A particle on a graph of eight sites and eight bonds with one lead

A particle hops with amplitude −1 along the bonds 1–2, 2–3, 2–4, 2–5, 4–6, 5–6, 6–7, 6–8, and along semi-infinite chains: one at site 3. The graph's sites have energies ε, and the chains' sites 0. Is the bottom of the spectrum, E₀, a bound state below the band edge −2?
  (a) ε = (1, 0, 0, 1, −1, 1, 0, 1)
  (b) ε = (0, 1, 0, 0, 1, 0, 0, 0)
  (c) ε = (1, 0, 0, 0, 0, 0, 0, 0)
  (d) ε = (0, 1, 1, 2, 1, 3, 0, 1)

Bounds are rounded outwards (lower ones down, upper ones up). Percentages come from the rounded numbers as printed.

(a) No hopping is positive, so for any positive ψ, H minus the ratios Hψ/ψ is a sum of squares. The least ratio is therefore a lower bound, even if ψ is not normalizable. Let ψ change by a factor x with each step out along a chain, where the ratio is then −x − 1/x. With x = 4/7 and ψ = (8, 27, 15, 13, 30, 16, 7, 5), Hψ on the graph is
  8 − 27 = −19, −8 − 15 − 13 − 30 = −66, −27 − 60/7 = −249/7, 13 − 27 − 16 = −30, −30 − 27 − 16 = −73, 16 − 13 − 30 − 7 − 5 = −39, −16, 5 − 16 = −11
The least ratio is −22/9 there and −65/28 outside, so E₀ ≥ −22/9 ≥ −2.4445.

For an upper bound, take x = 1/2 and ψ = (2, 7, 4, 3, 8, 4, 2, 1). A chain at site i has the amplitudes ψᵢx, ψᵢx², …, which add ψᵢ²x²/(1 − x²) to the squared norm and −2ψᵢ²x/(1 − x²) to the energy. Over the chains Σψᵢ² = 16, so ⟨H⟩ = [−2(14 + 28 + 21 + 56 + 12 + 32 + 8 + 4) + 4 + 9 − 64 + 16 + 1 − 16·(4/3)]/[163 + 16·(1/3)] = −1216/505 ≤ −2.4079. As that is below −2, the particle binds.

Hence −2.4445 ≤ E₀ ≤ −2.4079, a gap of 9.0% of the trial state's binding energy (2.4079 − 2 = 0.4079). Numerically (uncertified) E₀ ≈ −2.4129, so the lower bound has 86% of the slack.

(b) With x = 2/3 and ψ = (7, 15, 10, 18, 13, 24, 11, 11), Hψ is
  −15, 15 − 7 − 10 − 18 − 13 = −33, −15 − 20/3 = −65/3, −15 − 24 = −39, 13 − 15 − 24 = −26, −18 − 13 − 11 − 11 = −53, −24, −24
The least ratio is −53/24 there and −13/6 outside, so E₀ ≥ −53/24 ≥ −2.2084.

For an upper bound, take x = 2/3 and ψ = (2, 5, 3, 6, 4, 8, 4, 4). Over the chains Σψᵢ² = 9, so ⟨H⟩ = [−2(10 + 15 + 30 + 20 + 48 + 32 + 32 + 32) + 25 + 16 − 9·(12/5)]/[186 + 9·(4/5)] = −13/6 ≤ −2.1666. As that is below −2, the particle binds.

Hence −2.2084 ≤ E₀ ≤ −2.1666, a gap of 25% of the trial state's binding energy (2.1666 − 2 = 0.1666). Numerically E₀ ≈ −2.1710, so the lower bound has 89% of the slack.

(c) With x = 4/7 and ψ = (5, 17, 9, 14, 14, 17, 7, 7), Hψ is
  5 − 17 = −12, −5 − 9 − 14 − 14 = −42, −17 − 36/7 = −155/7, −17 − 17 = −34, −17 − 17 = −34, −14 − 14 − 7 − 7 = −42, −17, −17
The least ratio is −42/17 there and −65/28 outside, so E₀ ≥ −42/17 ≥ −2.4706.

For an upper bound, take x = 1/2 and ψ = (2, 7, 4, 6, 6, 7, 3, 3). Over the chains Σψᵢ² = 16, so ⟨H⟩ = [−2(14 + 28 + 42 + 42 + 42 + 42 + 21 + 21) + 4 − 16·(4/3)]/[208 + 16·(1/3)] = −391/160 ≤ −2.4437. As that is below −2, the particle binds.

Hence −2.4706 ≤ E₀ ≤ −2.4437, a gap of 6.1% of the trial state's binding energy (2.4437 − 2 = 0.4437). Numerically E₀ ≈ −2.4473, so the lower bound has 87% of the slack.

(d) With x = 1 and ψ = (2, 3, 2, 2, 2, 2, 2, 1), Hψ is
  −3, 3 − 2 − 2 − 2 − 2 = −5, 2 − 3 − 2 = −3, 4 − 3 − 2 = −1, 2 − 3 − 2 = −3, 6 − 2 − 2 − 2 − 1 = −1, −2, 1 − 2 = −1
The least ratio is −5/3 there and −2 outside, so E₀ ≥ −2. So nothing binds below the band. Long waves on a chain approach −2, so E₀ = −2.